A moment bootstrap for the t–J model on the rectangular lattice at n = 3/4

Spin-½ electrons move on an infinite two-dimensional lattice, and the operators c are projected so that no site is doubly occupied. The bond vectors, in the lattice basis, are of two types:
  α (chains): (1,0), with t = 1, J = 0.3
  β (between chains): (0,1), with t = 0.3, J = 0.03
Each site has four bonds.

  H = Σ_bonds [−t T_ij + J(S_i·S_j − (1/4) n_i n_j)],

with T_ij = Σ_σ (c†_iσ c_jσ + h.c.), n_i = n_i↑ + n_i↓ and S_i the spin at i. There are n = 3/4 electrons per site, and e is the ground-state energy per site. Which families of operators raise the lower bound on e most?

Bounds on e are rounded outwards (lower ones down, upper ones up), and a tiny safety margin can shift even round values. Gaps and percentages come from the rounded bounds.

For any operators O_a, the matrix ⟨O_a† O_b⟩ is positive semidefinite. The expectation values (moments) of a ground state averaged over the symmetries of H obey this. So the least energy of all symmetric moments that do, and that have the given density, is a lower bound, which a sum of squares certifies. Sites are named by position, so 10 is the site at (1,0). The equation of motion
  [c↑(11), H] = −[c↑(01) + c↑(21)] − 0.3 [c↑(10) + c↑(12)] − 0.075 [n(01) + n(21)] c↑(11) + 0.15([S(01) + S(21)]·σ c(11))↑ + 0.5 n(11) [c↑(01) + c↑(21)] − (S(11)·σ [c(01) + c(21)])↑ − 0.0075 [n(10) + n(12)] c↑(11) + 0.015([S(10) + S(12)]·σ c(11))↑ + 0.15 n(11) [c↑(10) + c↑(12)] − 0.3(S(11)·σ [c(10) + c(12)])↑
suggests which O to try, with σ the Pauli matrices.

Positive density matrices on single bonds, kept throughout, give e ≥ −0.8151. At that optimum the amplitudes g = ⟨c†_i↑ c_j↑⟩ around a site have Σg² = 4 × 0.125² ≈ 0.063, within Pauli's limit ⟨n↑⟩(1 − ⟨n↑⟩) = 0.375 × 0.625 ≈ 0.234. Operators are taken from windows: those of radius 0 to 4, counted in bonds, around the sites 00 10 hold 2, 8, 18, 32 and 50 sites. Taking as O every c_i and c†_i in the largest window gains nothing at this precision. That optimum has Σg² = 4 × 0.125² ≈ 0.063. The site is empty, spin up or spin down with probabilities 0.250, 0.375 and 0.375, and Cauchy–Schwarz limits Σg² to 0.250 × 0.375 ≈ 0.094.

Upper bounds come from trial states. Uncorrelated sites, filled at random, have energy about −0.0464. A Fermi sea with one fixed spin direction on each site (a net spin of 0.38 per site) gives e ≤ −0.4709. Separate strips holding 3/4 of the bonds, in matrix-product states of bond dimension 120, give e ≤ −0.5686. A gap is the distance from a lower bound to −0.5686, relative to the energy −0.0464 + 0.5686 = 0.5222 gained over the uncorrelated sites.

Each round now tries every remaining family and keeps the best. One-site operators fill the window of radius 2, and the others that of radius 1, which has 9 bonds. Here a pair i, j is a bond; a triple i, j, k is any three connected sites; l is two bonds from i; ñ_i = n_i − 2/3. Adjoints and all spin components are included. The 4-site ρ is the density matrix of the sites 00 01 10 11. Trials above a size limit were skipped. Each entry is the rise of the rounded lower bound, in percent of the distance 0.2465 from −0.8151 to the upper bound, and 0 stands for anything under 0.05.
family | new moments at first | round 1 | round 2 | round 3
{n_i, S_i, c†_i c_j} | 104 | 36.2 | 0.5 | 1.6
c_i c_j | 22 | 0 | 2.2 | 1.3
ñ_i c_j | 105 | 15.3 | 2.7 | not tried
S_i c_j | 130 | 67.5 | kept | kept
S_i S_j | 27 | 4.3 | 0 | 0
c†_i c_j c_k | 988 | 8.8 | 4.4 | kept
c_i c_j c_k | 215 | 0 | 0 | 3.4
c_i c_l | 42 | 0 | 0 | 0.3
S_i c_l | 228 | 0 | 3.1 | not tried
4-site ρ | 37 | 33.7 | 0.2 | 1.1
Once c†_i c_j c_k is in, the gain from c_i c_j c_k grows from 0% to 3.4%. Once S_i c_j is in, the gain from S_i c_l grows from 0% to 3.1%. Most of what {n_i, S_i, c†_i c_j} offered in round 1 is also supplied by S_i c_j. Most of what 4-site ρ offered in round 1 is also supplied by S_i c_j.

In the ladder each row adds to those above it. The last columns are some uncertified means at one optimum. Sums and limits use their unrounded values.
added | moments | largest matrix | seconds for this solve alone | lower bound | gap | T_ij on α | S_i·S_j on α | n_i n_j on α | T_ij on β | S_i·S_j on β | Σg² | its Cauchy–Schwarz limit
bonds only | 7 | 2 | <0.1 | −0.8151 | 47% | 0.500 | −0.375 | 0.500 | 0.500 | −0.375 | 0.063 | 0.094
c_i | 58 | 50 | <0.1 | −0.8151 | 47% | 0.500 | −0.375 | 0.500 | 0.500 | −0.375 | 0.063 | 0.094
S_i c_j | 188 | 68 | 0.2 | −0.6488 | 15% | 0.470 | −0.239 | 0.500 | 0.219 | −0.019 | 0.034 | 0.094
c†_i c_j c_k | 1281 | 164 | 8 | −0.6380 | 13% | 0.466 | −0.221 | 0.500 | 0.212 | −0.022 | 0.033 | 0.094
c_i c_j c_k | 1299 | 164 | 10 | −0.6295 | 12% | 0.464 | −0.209 | 0.509 | 0.198 | −0.026 | 0.032 | 0.094
A spin with four neighbours has Σ_j S_i·S_j ≥ −1.5. In the row 'c_i', a site holds a spin with probability 0.750, which allows −1.125, yet the sum is −1.500. The later rows respect this to 0.01.

From the bound −0.6295 after round 3, leaving out S_i c_j costs 0.0668; c_i costs 0.0573; c†_i c_j c_k costs 0.0193; c_i c_j c_k costs 0.0085.

The gap 0.0609 of the best bound splits among the terms of H by the difference of their uncertified means:
term | coefficient per site | mean in the bound | in the best trial state | part of the gap
T_ij on α bonds | −1 | 0.464 | 0.440 | 0.024
S_i·S_j on α bonds | 0.3 | −0.209 | −0.228 | −0.006
T_ij on β bonds | −0.3 | 0.198 | 0.056 | 0.043
Three smaller terms, not listed, make up −0.00006.

Result: −0.6295 ≤ e ≤ −0.5686, a gap of 12%. The best mean-field energy found, −0.4709, is too high by 0.0977 to 0.1586.